Sharing out the kinetic energy in H₆⁵⁺ as a piece of the simple cubic lattice

Nuclei 1–6, each of charge 1, are fixed at (0,0,1), (0,1,1), (1,1,0), (1,1,1), (2,1,1) and (2,2,1). An electron in ℝ³, at distances r₁, …, r₆ from them, has H = −½Δ − 1/r₁ − … − 1/r₆ in atomic units. How well do fragments of fewer than 6 nuclei bound its ground energy E from below?

Bounds are rounded outwards (lower ones down, upper ones up). Gaps, and the percentages of them closed, come from the printed bounds.

The point group C₂ makes the sites within {1,6} and {2,5} equivalent. The distances are
site | to 1 | to 2 | to 3 | to 4 | to 5 | to 6
1 | 0 | 1 | 1.73 | 1.41 | 2.24 | 2.83
2 | 1 | 0 | 1.41 | 1 | 2 | 2.24
3 | 1.73 | 1.41 | 0 | 1 | 1.41 | 1.73
4 | 1.41 | 1 | 1 | 0 | 1 | 1.41

If H is an average of Hamiltonians with charges on fewer sites, E is at least the average of their ground energies, since H's ground state is a trial state for each of these fragments. If each fragment's weight is shared among its images under C₂, it's enough to match the total charges 2 on {1,6}, 2 on {2,5}, 1 on {3} and 1 on {4}. Single atoms do best with charge 6 each and the weights 1/3, 1/3, 1/6 and 1/6, which gives E ≥ −18. For more sites, a search with linear programs picks weights, and charges in steps of 0.5. Beyond pairs it skips some sets of sites, favouring the most spread out. Pairs are certified in spheroidal coordinates, larger fragments by Birman–Schwinger.

With nearest-neighbour pairs:
−½Δ − 3/r₁ − 3/r₂ (sites 1 apart) ≥ −8.199, weight 2/3
−½Δ − 3/r₃ − 3/r₄ (sites 1 apart) ≥ −8.199, weight 1/3
The charges add up: (2/3)(3) = 2 on {1,6}; (2/3)(3) = 2 on {2,5}; (1/3)(3) = 1 on {3}; (1/3)(3) = 1 on {4}. So E ≥ −(2/3)(8.199) − (1/3)(8.199) ≥ −8.199.

With all pairs:
−½Δ − 3/r₁ − 3/r₃ (sites 1.73 apart) ≥ −6.425, weight 1/3
−½Δ − 3/r₁ − 3/r₄ (sites 1.41 apart) ≥ −6.981, weight 1/3
−½Δ − 3/r₂ − 3/r₅ (sites 2 apart) ≥ −6.108, weight 1/3
The charges add up: (1/3)(3) + (1/3)(3) = 2 on {1,6}; (1/3)(6) = 2 on {2,5}; (1/3)(3) = 1 on {3}; (1/3)(3) = 1 on {4}. So E ≥ −(1/3)(6.425) − (1/3)(6.981) − (1/3)(6.108) ≥ −6.505.

With triples:
−½Δ − 2/r₁ − 2/r₄ − 2/r₆ (sites 1.41, 2.83, 1.41 apart) ≥ −4.961, weight 1/2
−½Δ − 2/r₂ − 2/r₃ − 2/r₅ (sites 1.41, 2, 1.41 apart) ≥ −5.175, weight 1/2
The charges add up: (1/2)(4) = 2 on {1,6}; (1/2)(4) = 2 on {2,5}; (1/2)(2) = 1 on {3}; (1/2)(2) = 1 on {4}. So E ≥ −(1/2)(4.961) − (1/2)(5.175) ≥ −5.068.

With quadruples:
−½Δ − 1.5/r₁ − 1.5/r₂ − 1.5/r₃ − 2/r₅ (sites 1, 1.73, 2.24, 1.41, 2, 1.41 apart) ≥ −5.112, weight 29/96
−½Δ − 1/r₁ − 1/r₂ − 1/r₄ − 1.5/r₅ (sites 1, 1.41, 2.24, 1, 2, 1 apart) ≥ −3.495, weight 3/32
−½Δ − 1.5/r₁ − 1.5/r₂ − 1.5/r₄ − 2/r₅ ≥ −5.749, weight 13/96
−½Δ − 2/r₁ − 1.5/r₃ − 1.5/r₄ − 1.5/r₅ (sites 1.73, 1.41, 2.24, 1, 1.41, 1 apart) ≥ −5.627, weight 5/32
−½Δ − 1.5/r₁ − 1/r₃ − 1.5/r₄ − 1.5/r₆ (sites 1.73, 1.41, 2.83, 1, 1.73, 1.41 apart) ≥ −4.257, weight 5/16
The charges add up: (29/96)(1.5) + (3/32)(1) + (13/96)(1.5) + (5/32)(2) + (5/16)(3) = 2 on {1,6}; (29/96)(3.5) + (3/32)(2.5) + (13/96)(3.5) + (5/32)(1.5) = 2 on {2,5}; (29/96)(1.5) + (5/32)(1.5) + (5/16)(1) = 1 on {3}; (3/32)(1) + (13/96)(1.5) + (5/32)(1.5) + (5/16)(1.5) = 1 on {4}. So E ≥ −(29/96)(5.112) − (3/32)(3.495) − (13/96)(5.749) − (5/32)(5.627) − (5/16)(4.257) ≥ −4.860.

All 6 nuclei together, with 10 Sturmian shells each, give −4.6204 ≤ E ≤ −4.6146 in 1.6 s. Gaps are measured from −4.6146.
fragments | site sets tried | lower | gap/(−E) | previous gap closed | added time
atoms | 4 | −18 | 290% | – | –
nearest-neighbour pairs | 3 | −8.199 | 78% | 73% | 60 ms
all pairs | 9 | −6.505 | 41% | 47% | 0.2 s
triples | 9 | −5.068 | 9.8% | 76% | 10 s
quadruples | 7 | −4.860 | 5.3% | 46% | 29 s

By weight, the chosen pairs are 1.71 apart, against 1.56 over all 15 pairs. Searching again without one pair and its equivalents takes −6.505 to −6.628 for {1,4}, −6.623 for {2,5} and −6.602 for {1,3}. The pair bound lets each fragment choose its own state, with these uncertified moments:
state | ⟨−½Δ⟩ | ⟨1/r⟩ at 1,6 | ⟨1/r⟩ at 2,5 | ⟨1/r⟩ at 3 | ⟨1/r⟩ at 4
{1,3}, charges 3, 3 | 4.00 | 1.74 | – | 1.74 | –
{1,4}, charges 3, 3 | 3.93 | 1.82 | – | – | 1.82
{2,5}, charges 3, 3 | 4.13 | – | 1.71 | – | –
all 6 | 1.3 | 0.731 | 0.978 | 1.05 | 1.46
On average they pay 4.02 of kinetic energy for 10.5 of attraction, where the real state pays 1.3 for 5.9.

The nuclei repel by at least 10.73, so the −8.199 from nearest-neighbour pairs, unlike the atoms' bound, puts this geometry above −0.5, the energy of hydrogen and 5 distant bare nuclei.